Carrying a lower bound's operators from one geometry to the next: one C=N bond and one unpaired electron of the methyleneamidogen radical with its C–N bond stretched to 1.85 Å

The methyleneamidogen radical (CH₂N, SMILES C=[N]), with its C–N bond stretched from 1.21 to 1.85 Å. It lies in the yz plane. We keep 5 electrons in 5 localized ROHF/6-31G orbitals of the doublet, and freeze the other 10. Filled in the mean field: 1 = σ(C–N), 2 = πx(C–N). Half filled: 3 = py(N). Empty: 4 = πx*(C–N), 5 = σ*(C–N).

Let a_p and b_p remove an up and a down electron from orbital p, and E_pq = a_p†a_q + b_p†b_q. Then H = Σ h_pq E_pq + ½ Σ (pq|rs) (E_pq E_rs − δ_qr E_ps) is defined by these rounded integrals, with h_pq = h_qp and (pq|rs) = (qp|rs) = (rs|pq). Any others are set to zero. That can drop small repulsion integrals, apart from their mean field, which we add to h. With that and the rounding, this H is only a model of the active space. Energies are in millihartree.
h11 = −2426, h22 = −2200, h33 = −2338, h44 = −1830, h55 = −2175, h15 = 249, h24 = 234
(11|11) = 589, (11|22) = 425, (11|33) = 422, (11|44) = 469, (11|55) = 534, (22|22) = 511, (22|33) = 528, (22|44) = 384, (22|55) = 503, (33|33) = 691, (33|44) = 346, (33|55) = 558, (44|44) = 513, (44|55) = 434, (55|55) = 618
(12|12) = 28, (13|13) = 15, (14|14) = 37, (15|15) = 155, (23|23) = 26, (24|24) = 121, (25|25) = 24, (34|34) = 8, (35|35) = 29, (45|45) = 24
(11|15) = 51, (11|24) = 18, (22|15) = −86, (22|24) = −109, (33|15) = −147, (33|24) = −149, (44|15) = 71, (44|24) = 60, (55|15) = −74, (55|24) = −75
(12|14) = 19, (12|25) = −9, (12|45) = 23, (13|35) = −19, (14|25) = 15, (14|45) = 21, (15|24) = 110, (23|34) = −14, (25|45) = −5

E₀ is the lowest energy of this finite-basis H for 5 electrons with total spin 1/2. ⟨H⟩ is linear in the moments γ_pq = ⟨E_pq⟩ and Γ(pq|rs) = ⟨E_pq E_rs⟩ − δ_qr γ_ps, the spin-free one- and two-electron reduced density matrices (RDMs). As H is real, we can take the state to be real, with γ_pq = γ_qp and Γ(pq|rs) = Γ(rs|pq) = Γ(qp|sr). Minimizing ⟨H⟩ over all values of the moments that meet a chosen set of necessary conditions is a semidefinite program, and gives a lower bound (the variational 2-RDM method, or bootstrap).

Our operators are the excitations E_pq, the triplet excitations M_pq = √6 b_p†a_q, the singlet pairs S_pq = b_q a_p + b_p a_q, the triplet pairs T_pq = √6 a_q a_p, the hole pairs S† and T†, and c_p = √2 a_p and c†. The square roots only clear fractions. Averaging a state over all directions of its spin leaves γ and Γ unchanged, so we always do so, for trial states too. Then γ and Γ determine the averages of our operators' products, through ⟨a_p†a_q⟩ = γ_pq/2, ⟨a_p†b_r†b_s a_q⟩ = [2Γ(pq|rs) + Γ(ps|rq)]/6 and ⟨a_p†a_r†a_s a_q⟩ = [Γ(pq|rs) − Γ(ps|rq)]/6, and the same with a and b exchanged.

The N-representability conditions that we impose are:
- Sum rules, two for the number of electrons and one for the total spin: Σ γ_pp = 5, Σ_r Γ(pq|rr) = 4γ_pq and Σ Γ(pq|qp) = −4.
- The square O†O has ⟨O†O⟩ ≥ 0 for every real combination O of the operators in a chosen basis, so that their moment matrix ⟨A†B⟩ is positive semidefinite. It has a block for each type of operator, and the constant 1 counts as type E. Complete blocks give the P (S, T), Q (S†, T†) and G (E, M) conditions.

For a cubic operator O, the three-body terms cancel in the anticommutator {O†, O} = O†O + OO†, which we take as its square. So ⟨{O†, O}⟩ ≥ 0 is one more condition on the same moments (Erdahl). Cubic operators in the basis get blocks of their own, with entries ⟨{A†, B}⟩. The blocks Ec and Ma hold the products E_pq c_r (spin 1/2) and M_pq a_r (spin 3/2), and if complete they give the T2 condition. Sc and Ta hold S_pq c_r (spin 1/2) and T_pq a_r (spin 3/2), and give T1. Not all are independent, as S_pq c_r + S_qr c_p + S_rp c_q = 0.

This H is small enough to diagonalize, so we do that first. To make a trial state, we take the main kets of the exact lowest state, and optimize and round their amplitudes. This trial state, which we don't normalize, gives an upper bound. In its kets, pq creates the singlet pair a_p†b_q† + a_q†b_p†, pp creates a_p†b_p†, and a lone p creates a_p†.
ψ = 100|11 22 3⟩ + 45|11 24 3⟩ − 34|11 44 3⟩ + 29|11 23 4⟩ − 24|15 24 3⟩ − 18|15 22 3⟩ − 14|22 55 3⟩ − 10|14 25 3⟩ + 9|15 44 3⟩ − 9|22 35 1⟩ + 8|44 55 3⟩ − 7|15 23 4⟩ + 5|34 55 2⟩ − 4|24 35 1⟩ + 4|35 44 1⟩ − 3|11 55 3⟩ − 3|22 44 3⟩ − 2|24 55 3⟩
Its energy is U ≈ −7119.690, and its correlation energy, counted from its first ket, is 133. The orbitals hold 1.85, 1.57, 1.00, 0.43 and 0.15 electrons. By the gap we mean U minus the lower bound, and by a gain or loss a rise or fall of the lower bound. We also use E₀ to judge our progress and decide when to stop.

We start with every linear and quadratic operator in the basis. The bound is then −7135.09.

At each step we look for single operators or small groups that would rule out the current minimizer, and shortlist them, mainly by cheap estimates that use ψ. We try each candidate by solving again, and keep the one that raises the bound most per operator. Those that we show or work through are picked afterwards: the winner, and a sample that favours large gains and violations. Choices are made before rounding, and ties or very near ties are broken arbitrarily. Gains, losses and computed bounds follow from the rounded gaps, so a very small gain or loss shows as zero. Moments, matrix entries, weights and other diagnostics are each rounded from unrounded values, so they can disagree in the last digits, or show as zero when small. Numbers are computed in floating point unless they are called proved. Proved bounds are rounded outwards, and the windows between them come from the printed numbers, as do percentages. By the minimizer we mean the optimal moments, taken near their analytic centre if they aren't unique.

In tables, O combines the new operators, and perhaps some already in the basis, so that its square has a negative average at the minimizer.

Steps 1 to 4, showing only what we keep:
step | gap | add | O | ⟨{O†, O}⟩ | in ψ | gain
1 | 15.40 | S35c1 | S35c1 | −0.057 | 0.018 | 0.72
2 | 14.68 | T14a5 | T14a5 | −0.030 | 0.024 | 0.56
3 | 14.12 | M11a5, M22a5, M24a5, M31a3, M44a5 | M11a5 + 0.3 M22a5 − 0.3 M44a5 + 0.2 M24a5 + 0.1 M31a3 | −0.11 | 0.056 | 2.50
4 | 11.62 | S11c5 | S11c5 | −0.046 | 0.0087 | 0.54

The dual solution is a certificate: it writes ⟨H⟩ as the bound plus nonnegative terms, such as weighted squares. A term's slack is its value in ψ, so the slacks add up to the gap and show where the bound, or ψ, falls short. In a tight certificate, an operator's square can therefore have a large weight only if the operator nearly annihilates ψ. A certificate's split into squares isn't unique, so squares that we quote in different places can come from different splits.

Step 5. The gap is 11.08. We try 44 candidates, and show 5.
Terms with most slack, taking at most one from each block: the square of M11a5 + 0.33 M22a5 − 0.26 M44a5 + 0.18 M24a5 + … with weight 40 has 2.0; the square of E15 + 0.8 E44 + 0.76 E11 − 2.09 + … with weight 223 has 1.8.
Gains from some candidates: M11a3, M22a3, M43a4 and M53a5 → 0.78; S12c4 → 0.32; S22c3, S23c4, S34c2 and S44c3 → 1.40; S23c1, S23c5 and S34c1 → 0.89; S23c4 → 0.17.
A larger group can help where its members can't. So when progress is slow, we may also add many of a block's operators at once, and repeatedly drop those that the certificate needs least. Of the groups along the way that are small enough for one step (never over 14) and keep over 15% of the gain that the pruning starts with, we take the one that gains most per operator. Blocks that are hardly violated or lack fewer than four operators are left out. A dash means that the operators added gain too little to be worth pruning, or that pruning left no such group. In block Ec the pruning starts from only 64 of the missing operators.
block | lowest eigenvalue if complete | missing operators | gain from all | group left by pruning | its gain | per operator
Ec | −0.14 | 125 | 7.84 | E31c1, E31c5, E32c4, E35c5 | 1.12 | 0.28
Ma | −0.13 | 45 | 3.05 | M11a3, M22a3, M23a4, M42a3, M43a4, M53a5 | 1.58 | 0.26
Sc | −0.17 | 48 | 7.17 | S13c5, S22c3, S23c4, S24c1, S24c5, S34c2, S44c1, S44c3, S44c5 | 3.76 | 0.42
Ta | −0.015 | 9 | 0.11 | – | – | –
We keep S13c5, S22c3, S23c4, S24c1, S24c5, S34c2, S44c1, S44c3 and S44c5.

Steps 6 to 10, showing only what we keep:
step | gap | add | O | ⟨{O†, O}⟩ | in ψ | gain
6 | 7.32 | S55c3 | S35c1 − 0.7 S13c5 − 0.2 S55c3 | −0.023 | 0.069 | 0.46
7 | 6.86 | S11c3 | S13c5 − 0.6 S35c1 − 0.2 S11c3 + 0.2 S55c3 | −0.052 | 0.054 | 0.38
8 | 6.48 | M21a4 | M11a5 − 0.3 M21a4 − 0.1 M44a5 + 0.05 M31a3 | −0.014 | 0.042 | 0.43
9 | 6.05 | S22c1 | S11c5 − 0.8 S24c1 + 0.25 S22c1 − 0.07 S44c5 | −0.013 | 0.013 | 0.20
10 | 5.85 | S55c1 | S11c5 + 0.8 S55c1 − 0.1 S24c5 | −0.018 | 0.0043 | 0.18

At step 3 we also tried adding many operators at once and pruning them, but got no better small group. With 22 operators added, the gap is 5.67. We stop here, because the gap is small enough. Complete blocks would leave 2.992. We try removing each cubic operator in turn, and drop T14a5, which adds little. The gap is then 5.67.

The sum-of-squares certificate for the conditions that we chose, rounded to rational numbers and verified in exact arithmetic, proves E₀ ≥ −7125.37. These are some of its main squares:
weight | operator | slack
268 | E15 + 0.73 E11 + 0.71 E44 − 1.94 + … | 1.2
40 | M11a5 − 0.19 M44a5 − 0.14 M21a4 + 0.12 M22a5 + … | 1.5
23 | S24c5 − 0.57 S24c1 − 0.56 S44c1 + 0.31 S44c5 + … | 0.3
12 | S23c4 − 0.98 S35c1 + 0.67 S13c5 − 0.5 S34c2 + … | 0.2
To see why M11a5 and M21a4 go together, note that M11a5|14 25 3⟩ = M21a4|11 44 3⟩. These kets have amplitudes −10 and −34 in ψ, so they cancel in M11a5 − 0.29 M21a4. Its square averages to 0.054 in ψ, against 0.12 for M11a5 alone.
Note that (S24c5)†|11 24 3⟩ = −(S44c5)†|11 22 3⟩ and (S24c5)†|11 23 4⟩ = 0.5 (S44c5)†|11 22 3⟩. In ψ, |11 24 3⟩, |11 23 4⟩ and |11 22 3⟩ have amplitudes 45, 29 and 100, so they cancel in the adjoint of S24c5 + 0.3 S44c5. Its square averages to 0.11 in ψ, against 0.65 for S24c5 alone.

With the trial state, we have proved −7125.37 ≤ E₀ ≤ −7119.69, a window of 5.68, or 4.3% of ψ's correlation energy. Our earlier diagonalization gave E₀ ≈ −7119.86, so the lower bound is off by 5.51 and the upper by 0.17.

The next geometry: 5 electrons in 5 orbitals of the methyleneamidogen radical with its C–N bond stretched to 2.15 Å. The orbitals are now 1 = σ(C–N), 2 = px(N), 3 = py(N), 4 = px(C), 5 = σ*(C–N). We number each geometry's orbitals to match the last as well as we can, by their names, integrals and mean-field density, and carry each operator over by those numbers. H now has these integrals:
h11 = −2097, h22 = −2221, h33 = −2265, h44 = −1621, h55 = −2226, h15 = 207, h24 = 108
(11|11) = 606, (11|22) = 331, (11|33) = 327, (11|44) = 506, (11|55) = 407, (22|22) = 632, (22|33) = 594, (22|44) = 258, (22|55) = 578, (33|33) = 690, (33|44) = 246, (33|55) = 602, (44|44) = 588, (44|55) = 311, (55|55) = 662
(12|12) = 9, (13|13) = 6, (14|14) = 60, (15|15) = 89, (23|23) = 33, (24|24) = 27, (25|25) = 30, (34|34) = 2, (35|35) = 33, (45|45) = 11
(11|15) = 92, (11|24) = 30, (22|15) = −102, (22|24) = −81, (33|15) = −112, (33|24) = −76, (44|15) = 102, (44|24) = 54, (55|15) = −98, (55|24) = −61
(12|14) = 14, (12|25) = −11, (12|45) = 7, (13|35) = −12, (14|25) = 3, (14|45) = 23, (15|24) = 39, (23|34) = −7, (25|45) = −5

As before, we first diagonalize H and make a trial state:
ψ = 100|11 24 3⟩ − 88|15 24 3⟩ + 81|11 22 3⟩ + 49|11 23 4⟩ − 32|15 22 3⟩ − 32|15 23 4⟩ − 30|14 25 3⟩ − 20|11 44 3⟩ − 18|24 35 1⟩ + 15|34 55 2⟩ − 13|22 35 1⟩ + 12|15 44 3⟩ − 10|22 55 3⟩ + 7|23 55 4⟩ + 7|44 55 3⟩ − 6|11 55 3⟩ + 5|35 44 1⟩ − 4|14 23 5⟩ − 4|22 44 3⟩
Its energy is U ≈ −6681.223. The orbitals hold 1.54, 1.19, 1.00, 0.81 and 0.47 electrons, each rounded separately.

With the same 21 cubic operators, the bound is −6688.19 and the gap is 6.97. This is what removing some of them would lose, for the last H and for this one:
operator | loss before | loss now
M11a5 | 2.55 | 2.16
M31a3 | 0.88 | 1.49
S13c5 | 1.29 | 0.84
S24c1 | 0.94 | 0.62
S44c3 | 0.93 | 0.24
S44c5 | 1.28 | 0.55

Step 1. The gap is 6.97. We try 25 candidates, and show 9.
Slack in each block or other part of the certificate, leaving out any that rounds to zero: E 2.6, M 0.6, S 0.5, S† 0.3, Ma 2.5, Sc 0.5.
Terms with most slack: the square of M11a5 − 0.3 M44a5 + 0.2 M31a3 + 0.18 M24a5 + … with weight 19 has 2.5; the square of E25 + 0.62 E41 + 0.62 E14 + 0.51 E45 + … with weight 15 has 1.2.
(a) The minimizer has Γ(25|52) = −0.456 (−0.438 in ψ; coefficient 30 in ⟨H⟩, counting every term with this moment) and Γ(12|45) = −0.12 (−0.06 in ψ; coefficient 14 in ⟨H⟩). For A = E25c1, B = E21c5 and C = E45c5,
⟨{A†, A}⟩ = 2γ22 − Γ(11|22) + Γ(11|55) + 2Γ(25|52) = 0.02
⟨{A†, B}⟩ = −γ22 − Γ(12|21) + Γ(15|51) − Γ(25|52) = 0.26, ⟨{B†, B}⟩ = 2γ22 + Γ(11|55) + 2Γ(12|21) − Γ(22|55) = 0.93
⟨{A†, C}⟩ = −Γ(12|45) − Γ(15|42) = 0.11, ⟨{B†, C}⟩ = Γ(12|45) = −0.12, ⟨{C†, C}⟩ = γ44 − Γ(44|55) + Γ(55|55) = 0.42
So O = A − 0.3B − 0.3C has ⟨{O†, O}⟩ = −0.10, against 0.035 in ψ.
Adding E21c5, E25c1 and E45c5 gains 0.64, though none of them helps alone.
(b) The minimizer has Γ(15|51) = 0.30 (0.25 in ψ; coefficient 89 in ⟨H⟩) and Γ(12|45) = −0.12 (−0.06 in ψ; coefficient 14 in ⟨H⟩). For A = M11a5, B = M44a5, C = M21a4 and D = M41a4,
⟨{A†, A}⟩ = 3γ11 − 3Γ(11|11) − Γ(11|55) − 2Γ(15|51) = 0.280
⟨{A†, B}⟩ = −Γ(11|44) − 2Γ(14|41) = 0.402, ⟨{B†, B}⟩ = 3γ44 − 3Γ(44|44) − Γ(44|55) − 2Γ(45|54) = 1.56
⟨{A†, C}⟩ = −2Γ(12|45) − Γ(15|42) = 0.235, ⟨{B†, C}⟩ = Γ(12|45) + 2Γ(15|42) = −0.109, ⟨{C†, C}⟩ = 3γ22 − 2Γ(11|22) + Γ(11|44) − Γ(12|21) − Γ(14|41) − 2Γ(22|44) − Γ(24|42) = 0.65
⟨{A†, D}⟩ = −2Γ(14|45) − Γ(15|44) = 0.519, ⟨{B†, D}⟩ = 2Γ(14|45) + Γ(15|44) = −0.519, ⟨{C†, D}⟩ = 3γ24 − 2Γ(11|24) − Γ(12|41) − 3Γ(24|44) = 0.60, ⟨{D†, D}⟩ = 3γ44 − Γ(11|44) − 2Γ(14|41) − 3Γ(44|44) = 2.75
So O = A − 0.3B − 0.2C − 0.2D has ⟨{O†, O}⟩ = −0.014, against 0.15 in ψ.
Adding M41a4 gains 0.25.
Gains from other candidates: M33a5 → 0.20; M41a2 → 0.15; M51a5 → 0.02; S22c5 → 0.29; S33c1 → 0.33; S45c2 → 0.06; T14a5 → 0.08.
We keep S33c1, which takes three electrons from σ(C–N) and py(N).

Step 2. The gap is 6.64. We try 25 candidates, and show 7.
The off-diagonal moments that lower the minimizer's energy most, relative to ψ, are Γ(15|44) = −0.436 (−0.419 in ψ; coefficient 204 in ⟨H⟩), Γ(11|15) = −0.607 (−0.591 in ψ; coefficient 184 in ⟨H⟩), Γ(15|55) = 0.099 (0.088 in ψ; coefficient −196 in ⟨H⟩) and γ15 = −0.508 (−0.503 in ψ; coefficient 414 in ⟨H⟩).
add | O | ⟨{O†, O}⟩ | in ψ | gain
E21c5, E25c1, E45c5 | E25c1 − 0.3 E21c5 − 0.3 E45c5 | −0.11 | 0.035 | 0.60
M33a5 | M11a5 − 0.2 M21a4 + 0.15 M31a3 + 0.11 M33a5 + 0.1 M22a5 − 0.1 M44a5 | −0.0080 | 0.12 | 0.17
M33a5, M41a2 | M11a5 − 0.2 M21a4 + 0.2 M33a5 − 0.2 M41a2 + 0.1 M31a3 | −0.023 | 0.16 | 0.50
M41a2 | M11a5 − 0.3 M44a5 − 0.2 M21a4 + 0.16 M31a3 − 0.1 M41a2 + 0.07 M24a5 | −0.0087 | 0.15 | 0.18
M41a5 | M41a5 | −0.020 | 0.071 | 0.01
S11c4, S12c5, S25c1 | S25c1 − 0.3 S12c5 − 0.2 S11c4 | −0.12 | 0.029 | 0.56
T14a5 | T14a5 | −0.026 | 0.063 | 0.02
We keep M33a5 and M41a2.

Step 3. The gap is 6.14. We try 24 candidates, and show 10.
add | O | ⟨{O†, O}⟩ | in ψ | gain
E21c5, E25c1, E45c5 | E25c1 − 0.3 E21c5 − 0.3 E45c5 | −0.10 | 0.035 | 0.57
M41a4 | M11a5 − 0.4 M44a5 − 0.21 M41a4 − 0.2 M21a4 | −0.018 | 0.17 | 0.12
M41a5 | M41a5 | −0.034 | 0.071 | 0.01
M51a5 | M51a5 + 0.8 M11a5 − 0.5 M44a5 + 0.1 M33a5 | −0.049 | 0.26 | 0.12
S11c4, S12c5, S15c4, S25c1, S55c4 | S25c1 − 0.5 S12c5 − 0.3 S11c4 − 0.3 S15c4 + 0.2 S55c4 | −0.21 | 0.065 | 1.29
S14c2 | S44c1 − S44c5 − 0.96 S24c5 + 0.5 S14c2 + 0.4 S24c1 − 0.37 S22c1 | −0.0094 | 0.036 | 0.02
S22c5 | S22c5 + 0.9 S22c1 − 0.6 S24c1 | −0.085 | 0.060 | 0.11
S33c5 | S33c1 − 0.5 S33c5 | −0.027 | 0 | 0.07
S45c2 | S24c5 + 0.7 S44c5 + 0.5 S45c2 + 0.2 S22c1 | −0.017 | 0.059 | 0.07
T14a5 | T14a5 | −0.063 | 0.063 | 0.05
We keep S11c4, S12c5, S15c4, S25c1 and S55c4. Note that (S15c4)†|15 24 3⟩ = −(S55c4)†|11 24 3⟩ and (S15c4)†|14 25 3⟩ = 0.5 (S55c4)†|11 24 3⟩. In ψ, |15 24 3⟩, |14 25 3⟩ and |11 24 3⟩ have amplitudes −88, −30 and 100, so they cancel in the adjoint of S15c4 − 0.73 S55c4. Its square averages to 0.66 in ψ, against 1.4 for S15c4 alone. The new certificate has S55c4 in the square of S25c1 − 0.7 S15c4 − 0.56 S11c4 + 0.39 S55c4 + …, with weight 7.2.

With 8 operators added, the gap is 4.85. We stop here, because the gap is small enough. Complete blocks would leave 2.525. We try removing each cubic operator in turn, and drop S44c3, which adds little. The gap is then 4.90.

The sum-of-squares certificate for the conditions that we chose, rounded to rational numbers and verified in exact arithmetic, proves E₀ ≥ −6686.13. These are some of its main squares:
weight | operator | slack
277 | E11 + 0.96 E44 + 0.67 E15 − 2.26 + … | 0.53
18 | M11a5 + 0.14 M22a5 + 0.13 M31a3 − 0.13 M44a5 + … | 1.71
10 | S44c1 + 0.66 S24c1 − 0.64 S22c1 − 0.57 S11c5 + … | 0.27
7.7 | S25c1 − 0.62 S15c4 − 0.51 S11c4 − 0.43 S12c5 + … | 0.19
Note that S15c4|15 24 3⟩ = S11c4|11 24 3⟩ and S15c4|14 25 3⟩ = −0.5 S11c4|11 24 3⟩. In ψ, |15 24 3⟩, |14 25 3⟩ and |11 24 3⟩ have amplitudes −88, −30 and 100, so they cancel in S15c4 + 0.73 S11c4. Its square averages to 0.51 in ψ, against 1.4 for S15c4 alone.

With the trial state, we have proved −6686.13 ≤ E₀ ≤ −6681.22, a window of 4.91. Our earlier diagonalization gave E₀ ≈ −6681.27, so the lower bound is off by 4.86 and the upper by 0.05.

Here is a summary, with the gap that each H has if we give it the final basis, or complete blocks:
C–N in Å | gap at first | added | dropped | kept | gap then | with the final basis | with complete blocks
1.85 | 15.40 | 22 | 1 | 21 | 5.67 | 5.73 | 2.992
2.15 | 6.97 | 8 | 1 | 28 | 4.90 | 4.90 | 2.525